Bottom of the lowest band, from local energies, in a body-centred cubic lattice with space group Ia3̄d

A particle in the infinite continuum has H = −∇² + V, where

V = −5 C₁ + 0.8 C₂
C₁ = sin 2x cos y sin z + cyclic
C₂ = cos(2x + 2y) + cos(2x − 2y) + cyclic

Lengths are in units of a/2π and energies of (2πħ/a)²/2m, for a cube of side a. Reciprocal vectors G = (h, j, l) have integer entries with h + j + l even, and |G|² = h² + j² + l². Bound the least energy E₀, which is measured from V's mean. “+ cyclic” adds the two images, under x → y → z → x, of all the terms before it in its sum.

Bounds are rounded outwards (lower ones down, upper ones up). Percentages come from the printed numbers.

Term by term V ≥ −(5×3 + 0.8×6) = −19.8, and subdividing the cell proves V ≥ v = −7.51. To improve on E₀ ≥ −7.51, write H = (∇ + ∇S)†·(∇ + ∇S) + ε, with S real and periodic. Here ε = V + ∇²S − |∇S|² is the local energy of exp(−S). The first term is nonnegative and annihilates exp(−S), so min ε ≤ E₀ ≤ max ε (Barta).

Build S from C₁ and C₂. Each symmetrized wave C below has −∇²C = tC, so its coefficient in ∇Cᵢ·∇Cⱼ is that in CᵢCⱼ times (tᵢ + tⱼ − t)/2.

wave | t | size at most
C₁ | 6 | 3
C₂ | 8 | 6
C₃ = sin 3x sin 2y cos z − cos 3x sin y sin 2z + cyclic | 14 | 6
C₄ = cos 4x + cos 4y + cos 4z | 16 | 3
C₅ = cos 4x cos 2y − cos 4x cos 2z + cyclic | 20 | 6
C₆ = cos 3x sin 3y sin 2z + cyclic | 22 | 3
C₇ = cos 4x cos 2y cos 2z + cyclic | 24 | 3
C₈ = sin 4x cos 3y sin z + sin 4x cos y sin 3z + cyclic | 26 | 6
C₉ = cos(4x + 4y) + cos(4x − 4y) + cyclic | 32 | 6

C₁² = 3/8 + (1/4) C₁ − (1/16) C₂ + (1/4) C₃ − (1/8) C₄ − (1/8) C₅ − (1/4) C₆ + (1/8) C₇, so |∇C₁|² = 9/4 + (3/4) C₁ − (1/8) C₂ − (1/4) C₃ + (1/4) C₄ + (1/2) C₅ + (5/4) C₆ − (3/4) C₇
C₁C₂ = −(1/2) C₁ + (1/2) C₃ + (1/2) C₆ + (1/2) C₈, so ∇C₁·∇C₂ = −2 C₁ − 2 C₆ − 3 C₈
C₂² = 3 + 2 C₂ + 2 C₄ + 4 C₇ + (1/2) C₉, so |∇C₂|² = 24 + 8 C₂ − 16 C₇ − 4 C₉

For S = s₁C₁ + s₂C₂, ε has mean −2.25 s₁² − 24 s₂², and its terms include C₁ times −5 − 6 s₁ − 0.75 s₁² + 4 s₁s₂ and C₂ times 0.8 − 8 s₂ + 0.125 s₁² − 8 s₂².

The coefficients −5/6 and 0.1 would make ∇²S cancel V. Tuned for a term-by-term estimate, S = −0.38 C₁ + 0.093 C₂ gives
ε = −0.532476 − 2.96966 C₁ + 0.004858 C₂ + 0.0361 C₃ − 0.0361 C₄ − 0.0722 C₅ − 0.32186 C₆ + 0.246684 C₇ − 0.21204 C₈ + 0.034596 C₉.
The waves add up to at most 12.882 in size, so E₀ ≥ −13.42, which is no better than v.

Tuned for the true minimum, S = −0.62 C₁ + 0.058 C₂ gives
ε = −0.945636 − 1.71214 C₁ + 0.357138 C₂ + 0.0961 C₃ − 0.0961 C₄ − 0.1922 C₅ − 0.62434 C₆ + 0.342124 C₇ − 0.21576 C₈ + 0.013456 C₉.
Subdivision proves −2.60 ≤ ε ≤ 2.1 everywhere.

Since min ε is concave in S, it can be maximized numerically, and then proved by subdivision. The listed waves join S in order of their terms' sizes in the last ε above. The shortfall is measured from the upper end of −1.908 ≤ E₀ ≤ −1.907, which Ritz's method and a Schur complement give in 659 fully symmetric functions (the ground state is positive, so it has that symmetry).

waves in S | rounded coefficients of C₁, C₂ | E₀ ≥ | relative shortfall | time
C₁ and C₂ | −0.61, 0.058 | −2.60 | 36% | 0.4 s
+ C₆, C₈ | −0.66, 0.078 | −2.46 | 29% | 0.6 s
+ C₃, C₅, C₇ | −0.73, 0.079 | −2.22 | 16% | 0.6 s
+ C₄, C₉ | −0.75, 0.077 | −2.12 | 11% | 0.6 s

The dual of the first row minimizes the energy over densities subject only to the uncertainty relation ⟨−∇²⟩ ≥ 9 ⟨C₁⟩²/⟨9/4 + (3/4) C₁ − (1/8) C₂ − (1/4) C₃ + (1/4) C₄ + (1/2) C₅ + (5/4) C₆ − (3/4) C₇⟩ and those for other mixtures of C₁ and C₂. These means are uncertified:

mean of | relaxed density | ground state
C₁ | 0.76 | 0.62
C₂ | −0.33 | −0.51
−∇² | 1.5 | 1.6

Second-order perturbation theory gives −5²×(3/8)/6 − 0.8²×3/8 ≈ −1.803, which is provably too high, by about 5.5% of |E₀|.